Two-electron density-matrix bounds for sulfur dichloride (SCl₂), (14e, 9o)

The model geometry is C2v, with these bond lengths in Å: each S–Cl 2.04. Angle: Cl1–S–Cl2 104°. H is the Coulomb Hamiltonian of 14 electrons in the 9 natural orbitals of a ¹A₁ CASSCF/cc-pVDZ solution, with 18 inner orbitals (9 a₁, 1 a₂, 2 b₁, 6 b₂) kept full. This finite model is defined by its integrals in double precision, and its lower bounds say nothing about the continuum.

Orbitals (C2v labels; main atomic weights):
1 (b₁): π(S–Cl); Cl 3p 82%, S 3p 18%
2 (a₂): nonbonding π; Cl 3p 100%
3 (b₁): π*(S–Cl); S 3p 82%, Cl 3p 18%
4 (b₂): nonbonding; Cl 3p 98%
5 (a₁): nonbonding; S 3s 69%, Cl 3p 26%
6 (b₂): σ(S–Cl); Cl 3p 65%, S 3p 33%
7 (a₁): σ(S–Cl); Cl 3p 50%, S 3p 48%
8 (a₁): σ*(S–Cl); S 3p 43%, Cl 3p 42%
9 (b₂): σ*(S–Cl); S 3p 58%, Cl 3p 36%

The determinant Φ with occupations |222222200⟩ lies at −1316.5046 hartree. E is H's lowest singlet eigenvalue, in millihartree (mEh) from there, and −E will be called the correlation energy. How closely does each positivity condition bound E, and what does it forbid?

Energy bounds are rounded outwards (lower ones down, upper ones up). The gaps and percentages that follow come from the printed numbers, and are rounded down where marked ≥.

⟨H⟩ is linear in the one- and two-electron density matrices (the moments), so its minimum under conditions that every state obeys is a lower bound, here certified in interval arithmetic. The minimizing moments are called the optimum. With annihilators a, occupations n = a†a and their total N, ⟨B†B⟩ ≥ 0 for any linear combination B of monomials aa (D), a†a† (Q) or a†a (G). For aaa (T1) or a†aa (T2), the three-electron terms cancel in ⟨B†B + BB†⟩ ≥ 0. The moments are spin-invariant, and obey the sum rules ⟨X(N − 14)⟩ = ⟨XS_z⟩ = 0 for X = 1 or a†a. So the 14 electrons form 28 singlet and 63 triplet pairs, and the 4 holes 3 and 3. The 492 distinct moments fill blocks of these sizes.
operators | A₁ | A₂ | B₁ | B₂
D, Q, spin 0 | 16 | 9 | 9 | 11
D, Q, spin 1 | 7 | 9 | 9 | 11
G, spin 0 | 23 | 18 | 18 | 22
G, spin 1 | 23 | 18 | 18 | 22
T1, spin 1/2 | 62 | 58 | 58 | 62
T1, spin 3/2 | 19 | 25 | 21 | 19
T2, spin 1/2 | 189 | 175 | 176 | 189
T2, spin 3/2 | 81 | 83 | 79 | 81

H couples Φ by V = 115 mEh to a function with occupations |222221111⟩ that lies Δ = 996 above it, so those two alone reach about Δ/2 − √(V² + Δ²/4) = −13. Full CI (151 ¹A₁ functions) gives a state Ψ with the leading weights |222222200⟩ 0.956, |222221111⟩ 0.016, |222222020⟩ 0.0076, |222220202⟩ 0.0054, |222220220⟩ 0.0033, |222222002⟩ 0.0028 and occupations 2.000, 1.999, 1.997, 1.997, 1.994, 1.965, 1.960, 0.047, 0.042. Ψ proves E ≤ −43.5475 and is numerically exact, so a lower bound's gap to that is its own slack. Among cheaper upper bounds, CISD (37 functions) gives −42.42 and CISDT (93 functions) gives −42.79.

In the ladder, Pauli caps each spin orbital at one electron. An eigenvalue is the least value of a condition's mean square over B with coefficients of norm 1, and the last column has those below −10⁻⁵ of the next two conditions, at each optimum.
conditions | E ≥ | gap | gap over −E | seconds | eigenvalues
D | −11119 | 11075.4525 | 25433% | 0.06 | Q −6.0, G −42
D+Pauli | −8647 | 8603.4525 | 19756% | 0.07 | Q −1.0, G −11
DQ | −90.4 | 46.8525 | 108% | 0.1 | G −0.21, T1 −0.088
DG | −73.4 | 29.8525 | 69% | 0.1 | Q −0.12, T1 −0.060
DQG | −45.70 | 2.1525 | 4.9% | 0.2 | T1 −0.0023, T2 −0.0036
DQG+T1 | −45.427 | 1.8795 | 4.3% | 0.4 | T2 −0.0030
DQG+T2 | −43.5980 | 0.0505 | 0.12% | 3.7 | –
DQG+T1+T2 | −43.5980 | 0.0505 | 0.12% | 3.5 | –

D alone lets orbital 6 [σ(S–Cl)] hold 6.31 electrons, and Pauli closes 22% of the D gap.

The D+Pauli optimum violates Q, for example on orbitals 1 [π(S–Cl)] and 2 [nonbonding π]. For B = a†₁↑a†₂↓, B†B = (1−n₁↑)(1−n₂↓) = 1 − n₁↑ − n₂↓ + n₁↑n₂↓ has the rounded mean 0.000 in Ψ, but −0.964 in that optimum. In all, Q closes 99.5% of the D+Pauli gap. Imposing this inequality alone gives E ≥ −8591, or 0.7% of the gain from Q. All of Q on these 2 orbitals gives E ≥ −8311, or 3.9% of that gain.

The DQ optimum violates G, for example on orbitals 6, 7 [σ(S–Cl)] and 8, 9 [σ*(S–Cl)]. Take B₁ = a†₈↑a₇↑, B₂ = a†₈↓a₇↓, B₃ = a†₆↑a₉↑ and B₄ = a†₆↓a₉↓.
rounded mean of | Ψ | DQ
B₁†B₁ = n₇↑(1−n₈↑) = n₇↑ − n₇↑n₈↑ | 0.970 | 0.954
B₂†B₂ = n₇↓(1−n₈↓) = n₇↓ − n₇↓n₈↓ | 0.970 | 0.954
B₃†B₃ = (1−n₆↑)n₉↑ = n₉↑ − n₆↑n₉↑ | 0.011 | 0.030
B₄†B₄ = (1−n₆↓)n₉↓ = n₉↓ − n₆↓n₉↓ | 0.011 | 0.030
B₁†B₂ = a†₇↑a₈↑a†₈↓a₇↓ = −a†₇↑a†₈↓a₈↑a₇↓ | 0.002 | 0.000
B₁†B₃ = a†₇↑a₈↑a†₆↑a₉↑ = −a†₆↑a†₇↑a₉↑a₈↑ | −0.009 | −0.134
B₁†B₄ = a†₇↑a₈↑a†₆↓a₉↓ = −a†₆↓a†₇↑a₉↓a₈↑ | −0.066 | −0.158
B₂†B₃ = a†₇↓a₈↓a†₆↑a₉↑ = −a†₆↑a†₇↓a₉↑a₈↓ | −0.066 | −0.158
B₂†B₄ = a†₇↓a₈↓a†₆↓a₉↓ = −a†₆↓a†₇↓a₉↓a₈↓ | −0.009 | −0.134
B₃†B₄ = a†₉↑a₆↑a†₆↓a₉↓ = −a†₆↓a†₉↑a₉↓a₆↑ | 0.001 | 0.000
For B = B₁ + B₂ + 3B₃ + 3B₄, the last column gives ⟨B†B⟩ = 0.954 + 0.954 + 9×0.030 + 9×0.030 + 2×0.000 − 6×0.134 − 6×0.158 − 6×0.158 − 6×0.134 + 18×0.000 = −1.056, against 1.260 in Ψ. In all, G closes 95% of the DQ gap. Imposing this 4×4 block alone gives E ≥ −86.6, or 8.5% of the gain from G. All of G on these 4 orbitals gives E ≥ −72.4, or 40% of that gain.

The DG optimum violates Q, for example on orbitals 2 [nonbonding π] and 3 [π*(S–Cl)]. Take B₁ = a†₃↑a†₃↓ and B₂ = a†₂↑a†₂↓.
rounded mean of | Ψ | DG
B₁†B₁ = (1−n₃↑)(1−n₃↓) = 1 − n₃↑ − n₃↓ + n₃↑n₃↓ | 0.001 | 0.027
B₂†B₂ = (1−n₂↑)(1−n₂↓) = 1 − n₂↑ − n₂↓ + n₂↑n₂↓ | 0.000 | 0.008
B₁†B₂ = a₃↓a₃↑a†₂↑a†₂↓ = a†₂↑a†₂↓a₃↓a₃↑ | 0.000 | −0.038
In the last column the cross term's size exceeds the Cauchy–Schwarz limit √(0.027×0.008) = 0.015. For B = B₁ + B₂, ⟨B†B⟩ = 0.027 + 0.008 − 2×0.038 = −0.041, against 0.001 in Ψ. In all, Q closes 93% of the DG gap. Imposing this 2×2 block alone gives E ≥ −72.8, or 2.2% of the gain from Q. All of Q on these 2 orbitals gives E ≥ −71.9, or 5.4% of that gain.

The DQG optimum violates T1, for example on orbitals 5 [nonbonding], 6, 7 [σ(S–Cl)] and 8, 9 [σ*(S–Cl)]. Take B₁ = a₇↓a₆↑a₅↑, B₂ = a₇↑a₆↓a₅↑, B₃ = a₉↓a₈↑a₅↑ and B₄ = a₉↑a₈↓a₅↑ (braces are anticommutators).
rounded mean of | Ψ | DQG
{B₁†, B₁} = n₅↑n₆↑n₇↓ + (1−n₅↑)(1−n₆↑)(1−n₇↓) = 1 − n₅↑ − n₆↑ − n₇↓ + n₅↑n₆↑ + n₅↑n₇↓ + n₆↑n₇↓ | 0.9682 | 0.9684
{B₂†, B₂} = n₅↑n₆↓n₇↑ + (1−n₅↑)(1−n₆↓)(1−n₇↑) | 0.9674 | 0.9681
{B₃†, B₃} = n₅↑n₈↑n₉↓ + (1−n₅↑)(1−n₈↑)(1−n₉↓) | 0.0087 | 0.0099
{B₄†, B₄} = n₅↑n₈↓n₉↑ + (1−n₅↑)(1−n₈↓)(1−n₉↑) | 0.0087 | 0.0098
{B₁†, B₂} = [n₅↑ + (1−n₅↑)]a†₆↑a†₇↓a₇↑a₆↓ = a†₆↑a†₇↓a₇↑a₆↓ | −0.0077 | −0.0090
{B₁†, B₃} = [n₅↑ + (1−n₅↑)]a†₆↑a†₇↓a₉↓a₈↑ = a†₆↑a†₇↓a₉↓a₈↑ | −0.0573 | −0.0674
{B₁†, B₄} = [n₅↑ + (1−n₅↑)]a†₆↑a†₇↓a₉↑a₈↓ = a†₆↑a†₇↓a₉↑a₈↓ | 0.0662 | 0.0676
{B₂†, B₃} = [n₅↑ + (1−n₅↑)]a†₆↓a†₇↑a₉↓a₈↑ = a†₆↓a†₇↑a₉↓a₈↑ | 0.0662 | 0.0676
{B₂†, B₄} = [n₅↑ + (1−n₅↑)]a†₆↓a†₇↑a₉↑a₈↓ = a†₆↓a†₇↑a₉↑a₈↓ | −0.0573 | −0.0674
{B₃†, B₄} = [n₅↑ + (1−n₅↑)]a†₈↑a†₉↓a₉↑a₈↓ = a†₈↑a†₉↓a₉↑a₈↓ | −0.0075 | −0.0073
For B = B₁ − B₂ + 7B₃ − 7B₄, the last column gives ⟨B†B + BB†⟩ = 0.9684 + 0.9681 + 49×0.0099 + 49×0.0098 + 2×0.0090 − 14×0.0674 − 14×0.0676 − 14×0.0676 − 14×0.0674 + 98×0.0073 = −0.1448, against 0.0806 in Ψ. In all, T1 closes 13% of the DQG gap. Imposing this 4×4 block alone gives E ≥ −45.68, or 7.3% of the gain from T1. All of T1 on these 5 orbitals gives E ≥ −45.65, or 18% of that gain.

The DQG optimum violates T2, for example on orbitals 5 [nonbonding] and 6, 7 [σ(S–Cl)]. Take B₁ = a†₆↓a₇↑a₅↑ and B₂ = a†₅↓a₇↑a₆↑.
rounded mean of | Ψ | DQG
{B₁†, B₁} = n₅↑(1−n₆↓)n₇↑ + (1−n₅↑)n₆↓(1−n₇↑) = n₆↓ − n₅↑n₆↓ + n₅↑n₇↑ − n₆↓n₇↑ | 0.00953 | 0.00938
{B₂†, B₂} = (1−n₅↓)n₆↑n₇↑ + n₅↓(1−n₆↑)(1−n₇↑) | 0.00254 | 0.00246
{B₁†, B₂} = −[n₇↑ + (1−n₇↑)]a†₅↑a†₅↓a₆↓a₆↑ = −a†₅↑a†₅↓a₆↓a₆↑ | −0.00418 | −0.00525
In the last column the cross term's size exceeds the Cauchy–Schwarz limit √(0.00938×0.00246) = 0.00480. For B = B₁ + 2B₂, ⟨B†B + BB†⟩ = 0.00938 + 4×0.00246 − 4×0.00525 = −0.00178, against 0.00297 in Ψ. In all, T2 closes 98% of the DQG gap. Imposing this 2×2 block alone gains next to nothing. All of T2 on these 3 orbitals gives E ≥ −45.62, or 3.8% of the gain from T2.

The DQG+T1 optimum violates T2, for example on orbitals 6, 7 [σ(S–Cl)] and 8, 9 [σ*(S–Cl)]. Take B₁ = a†₆↓a₉↑a₇↑, B₂ = a†₇↓a₉↑a₆↑ and B₃ = a†₉↓a₉↑a₈↑.
rounded mean of | Ψ | DQG+T1
{B₁†, B₁} = (1−n₆↓)n₇↑n₉↑ + n₆↓(1−n₇↑)(1−n₉↑) = n₆↓ − n₆↓n₇↑ − n₆↓n₉↑ + n₇↑n₉↑ | 0.0135 | 0.0166
{B₂†, B₂} = n₆↑(1−n₇↓)n₉↑ + (1−n₆↑)n₇↓(1−n₉↑) | 0.0072 | 0.0050
{B₃†, B₃} = n₈↑n₉↑(1−n₉↓) + (1−n₈↑)(1−n₉↑)n₉↓ | 0.0016 | 0.0006
{B₁†, B₂} = −[n₉↑ + (1−n₉↑)]a†₇↑a†₇↓a₆↓a₆↑ = −a†₇↑a†₇↓a₆↓a₆↑ | −0.0090 | −0.0084
{B₁†, B₃} = [n₉↑ + (1−n₉↑)]a†₇↑a†₉↓a₈↑a₆↓ = a†₇↑a†₉↓a₈↑a₆↓ | −0.0019 | −0.0011
{B₂†, B₃} = [n₉↑ + (1−n₉↑)]a†₆↑a†₉↓a₈↑a₇↓ = a†₆↑a†₉↓a₈↑a₇↓ | 0.0003 | −0.0008
For B = B₁ + 2B₂ + 2B₃, the last column gives ⟨B†B + BB†⟩ = 0.0166 + 4×0.0050 + 4×0.0006 − 4×0.0084 − 4×0.0011 − 8×0.0008 = −0.0054, against 0.0075 in Ψ. In all, T2 closes 97% of the DQG+T1 gap. Imposing this 3×3 block alone gives E ≥ −45.385, or 2.3% of the gain from T2. All of T2 on these 4 orbitals gives E ≥ −45.271, or 8.5% of that gain.

The optima's moments, here and above, are uncertified. In this selection, n with no arrow counts both spins, and S is an orbital's spin.
rounded mean of | Ψ | DQG+T1+T2 | DQG+T1 | DQG | DQ
n₁ | 2.000 | 2.000 | 1.999 | 1.999 | 2.000
n₂ | 1.999 | 1.999 | 1.999 | 1.999 | 2.000
n₃ | 1.997 | 1.997 | 1.996 | 1.996 | 1.995
n₄ | 1.997 | 1.996 | 1.995 | 1.996 | 1.964
n₅ | 1.994 | 1.994 | 1.993 | 1.993 | 1.980
n₆ | 1.965 | 1.964 | 1.963 | 1.963 | 1.939
n₇ | 1.960 | 1.960 | 1.958 | 1.958 | 1.930
n₈ | 0.047 | 0.047 | 0.050 | 0.050 | 0.093
n₉ | 0.042 | 0.042 | 0.045 | 0.046 | 0.100
a†₈↑a†₈↓a₇↓a₇↑ | −0.087 | −0.087 | −0.095 | −0.095 | −0.162
a†₉↑a†₉↓a₆↓a₆↑ | −0.074 | −0.074 | −0.084 | −0.084 | −0.128
a†₈↑a†₈↓a₆↓a₆↑ | −0.058 | −0.058 | −0.049 | −0.043 | −0.048
S₆·S₇ | −0.012 | −0.012 | −0.012 | −0.014 | −0.011
S₈·S₉ | −0.011 | −0.011 | −0.011 | −0.011 | 0.004

So −43.5980 ≤ E ≤ −43.5475. CISD provably holds at least 42.42/45.70 ≥ 92.8% of the correlation energy by DQG, and 42.42/43.5980 ≥ 97.2% by DQG+T1+T2.